Sums of squares for a spin-½ chain of period two with XXZ, ZZX, XX and YY terms

Each cell n ∈ ℤ has two spins ½, with Pauli matrices (Xₙ, Yₙ, Zₙ) and (X′ₙ, Y′ₙ, Z′ₙ), and

H = Σₙ [X′ₙXₙ₊₁Z′ₙ₊₁ + Z′ₙZₙ₊₁X′ₙ₊₁ − 0.25 XₙX′ₙ − 0.75 YₙY′ₙ].

Bound the ground-state energy per cell, e, by writing H as a constant plus squares.

Bounds are rounded outwards (lower ones down, upper ones up). Gaps come from the printed numbers.

Term by term, e ≥ −3. Anticommuting terms do better: (X′₁X₂Z′₂ + Z′₁Z₂X′₂ − 0.75Y₁Y′₁)² = 2.5625, which leaves −0.25X₁X′₁, so e ≥ −0.25 − √2.5625 ≥ −1.851.

A square A†A has a nonnegative mean, and a Pauli string's lies in [−1, 1]. Write ≃ for equality once summed over translates.
A = 7 − 4Y₁Y′₁ + 4X′₁X₂Z′₂ + 4Z′₁Z₂X′₂ has A†A = 97 − 56Y₁Y′₁ + 56X′₁X₂Z′₂ + 56Z′₁Z₂X′₂.
B = 5 − 3X₂X′₂ + 3X′₁X₂Z′₂ + 3Z′₁Z₂X′₂ has B†B = 52 − 30X₂X′₂ + 30X′₁X₂Z′₂ + 30Z′₁Z₂X′₂ ≃ 52 − 30X₁X′₁ + 30X′₁X₂Z′₂ + 30Z′₁Z₂X′₂.
The summand of H is then ≃ 0.0134 A†A + 0.0083 B†B − 1.7314 − 0.001 X₁X′₁ + 0.0004 Y₁Y′₁ + 0.0006 X′₁X₂Z′₂ + 0.0006 Z′₁Z₂X′₂, so e ≥ −1.7314 − 0.001 − 0.0004 − 0.0006 − 0.0006 = −1.734.

Matrix-product states of bond dimension χ give e ≤ −1.566 (χ = 2), −1.618 (χ = 4) and −1.620 (χ = 8 to 32). From its unrounded means, the best has ⟨A†A⟩ = 4.85 and ⟨B†B⟩ = 5.6. With their weights these contribute 0.065 + 0.046 = 0.111 to its excess of about 0.114 over −1.734, and the leftover strings the rest. The best product state found has −1.023, which puts the correlation energy at about 0.597. Gaps to −1.620 below are fractions of that.

A semidefinite program finds the best squares built from all strings, of limited length, in a window of sites (ordered 1, 1′, 2, …), with leftover terms of H bounded by their size:

most factors | most sites spanned | window | strings | e ≥ | gap | time
1 | 1 | 4 | 13 | −3 | 231% | 0.01 s
1 | 1 | 12 | 37 | −3 | 231% | 0.02 s
2 | 2 | 4 | 40 | −2.146 | 88% | 0.03 s
2 | 2 | 10 | 112 | −2.134 | 86% | 0.5 s
2 | 3 | 6 | 100 | −1.744 | 21% | 0.3 s
3 | 3 | 4 | 112 | −1.730 | 18% | 0.2 s
3 | 3 | 6 | 208 | −1.657 | 6.2% | 3 s
2 | 3 | 10 | 184 | −1.744 | 21% | 5 s

So −1.657 ≤ e ≤ −1.620. The lower bound comes from the row (3, 3, 6), by a separate certificate that is not printed.

uncertified mean | best row's optimum | trial state
X′ₙXₙ₊₁Z′ₙ₊₁ | −0.572 | −0.502
Z′ₙZₙ₊₁X′ₙ₊₁ | −0.542 | −0.466
XₙX′ₙ | 0.449 | 0.579
YₙY′ₙ | 0.574 | 0.677